The Hartree–Fock weight in HOB, from energy moments

HOB is linear, in the order H–O–B along z. It has O–H = 0.96 Å and O–B = 1.28 Å. Ĥ is the Coulomb Hamiltonian of 10 electrons (4 more are frozen) in 9 orbitals: 3σ² 4σ² 1π⁴ 5σ² of Hartree–Fock (RHF) in cc-pVDZ, and the span of their 4 most occupied MP2 natural virtuals. Its rounded integrals define a finite-basis problem, not the continuum one. Energies are in mEh, with totals counted from E(RHF) = −100.100 Eh. The Fock levels are 3σ −1424 (72% on O), 4σ −877 (64% on O), 1π −595 (88% on O), 5σ −353 (97% on B), 2π 486, 6σ 673 (58% on H) and 7σ 993 (61% on B). Percentages are uncertified weights of orbitals on atoms and, below, of vectors in excitations i → a of the RHF determinant (only the largest are listed).

ψ is the lowest of 1436 ¹A₁ states (in C₂v), with energy E₀. Bound w = |⟨Φ|ψ⟩|², for the RHF determinant Φ, from its Lanczos coefficients a_k (diagonal) and b_k, which encode its energy moments, and a sharp floor under the second level. Bounds are rounded outwards. Widths are taken from the printed bounds; other table entries, intermediate steps and diagnostics use unrounded values.

As exceptions, (V/D)², the share of the variance and the share of the slack come from the printed numbers.

The second ¹A₁ level (95% 1π → 2π), rounded down, is β = 531. A verified Cholesky factorization of Ĥ − β plus a rank-one term proves that only ψ lies below it (this step needs the whole matrix, and is not timed below). So w is Φ's whole weight below 531. These are the heaviest excitations in ψ, each with the norm V and mean energy D of its part of ĤΦ, and the first-order weight (V/D)² (all uncertified):
excitation | coupling V | energy D | (V/D)² | weight in ψ
1π² → 2π² | 274 | 1889 | 0.021 | 0.017
4σ 1π → 2π 7σ | 260 | 2544 | 0.010 | 0.0068
3σ 1π → 2π 6σ | 202 | 2652 | 0.0058 | 0.0044
5σ² → 2π² | 68 | 1254 | 0.0029 | 0.0026
4σ² → 6σ² | 112 | 2163 | 0.0027 | 0.0023

Their V² make up 64% of the variance, b₁² = 559.86². With a₁ = 0, Cantelli's inequality gives w ≥ 531²/(531² + 559.86²) ≈ 0.473. Next, a₂ = 2980.79, so the Ritz values are 1490.395 ∓ √(1490.395² + 559.86²) = −101.69 and 3082.48. As E₀ is below the first, averaging (Ĥ − 3082.48)² in Φ gives w ≤ (559.86² + 3082.48²)/3184.17² ≈ 0.969 (Gauss). For the other side, the pivots of the Lanczos matrix minus β start from d₁ = −531, with d₂ = 2980.79 − 531 + 559.86²/531 = 3040.1. Closing the chain with a* = β + b₂²/d₂ = 531 + 1201.17²/3040.1 = 1005.6 makes β an eigenvalue, with the levels −164, 531 and 3619.4 (Gauss–Radau) and the lowest eigenvector (1, −0.2929, 0.3008). No spectrum with these moments has less weight below β (Chebyshev–Markov–Stieltjes), so w ≥ 1/(1 + 0.2929² + 0.3008²) ≈ 0.850.

Repeating this for 10 steps (21 ms to find a_k and b_k), the lowest levels also enclose E₀ (Lehmann, Ritz). The last column uses the uncertified w = 0.95272:
k | a_k | b_k | d_k | a* | E₀ ≥ | E₀ ≤ | w ≥ | w ≤ | width/(1 − w)
1 | 0 | 560 | −531 | −59 | −590.3 | 0 | 0.473 | 1 | 11
2 | 2981 | 1201 | 3040 | 1006 | −164.1 | −101.6 | 0.850 | 0.969 | 2.5
3 | 4879 | 2244 | 3873 | 1831 | −124.9 | −111.8 | 0.927 | 0.960 | 0.70
4 | 5396 | 2867 | 3565 | 2836 | −118.7 | −114.3 | 0.943 | 0.957 | 0.30
5 | 6555 | 2658 | 3719 | 2430 | −116.7 | −115.3 | 0.9495 | 0.9543 | 0.10
6 | 6371 | 3031 | 3940 | 2863 | −116.06 | −115.60 | 0.9516 | 0.9535 | 0.040
7 | 5613 | 2398 | 2750 | 2622 | −115.90 | −115.73 | 0.95231 | 0.95306 | 0.016
8 | 5507 | 2488 | 2885 | 2676 | −115.841 | −115.785 | 0.95257 | 0.95288 | 0.0066
9 | 4876 | 2172 | 2200 | 2676 | −115.826 | −115.806 | 0.95265 | 0.95278 | 0.0027
10 | 4999 | 2063 | 2323 | 2364 | −115.8195 | −115.8133 | 0.952693 | 0.952737 | 0.00093

At k = 3, 78% of the slack is in the lower bound, whose spectrum puts 0.040 at 531. The true second level has no weight, and the heaviest excited levels have 0.0021 at 726 (68% 1π → 2π), 0.0025 at 1548 (22% 3σ → 6σ) and 0.0019 at 2454 (10% 1π² 5σ → 2π² 7σ), uncertified. Lowering β to 208 or 14 would leave w ≥ 0.860 or 0.574. Knowing E₀ = −115.82 would give Eckart's w ≥ 531/646.82 ≈ 0.820, and Gordon's w ≤ 1/(1 + (115.82/559.86)²) ≈ 0.959, and then [0.938, 0.955] at k = 2, [0.9493, 0.9535] at k = 3 and [0.9515, 0.9531] at k = 4.

Varying O–B, with new orbitals each time:
O–B | b₁ | a₂ | b₂ | β | w ≥ (Cantelli) | w at k = 2 | w later | heaviest excitation
1.10 Å | 559 | 3183 | 1264 | 536 | 0.478 | [0.856, 0.972] | [0.9548, 0.9593] at k = 5 | 1.6% 1π² → 2π²
1.28 Å | 560 | 2981 | 1201 | 531 | 0.473 | [0.850, 0.969] | [0.9495, 0.9543] at k = 5 | 1.7% 1π² → 2π²
1.50 Å | 551 | 2754 | 1161 | 458 | 0.408 | [0.816, 0.965] | [0.9452, 0.9477] at k = 6 | 1.7% 1π² → 2π²
1.70 Å | 539 | 2598 | 1148 | 410 | 0.366 | [0.787, 0.962] | [0.9398, 0.9430] at k = 6 | 1.8% 1π² → 2π²
2.00 Å | 517 | 2428 | 1138 | 351 | 0.315 | [0.747, 0.961] | [0.9331, 0.9378] at k = 6 | 1.8% 1π² → 2π²

So w falls at each step from 1.10 Å to 2.00 Å.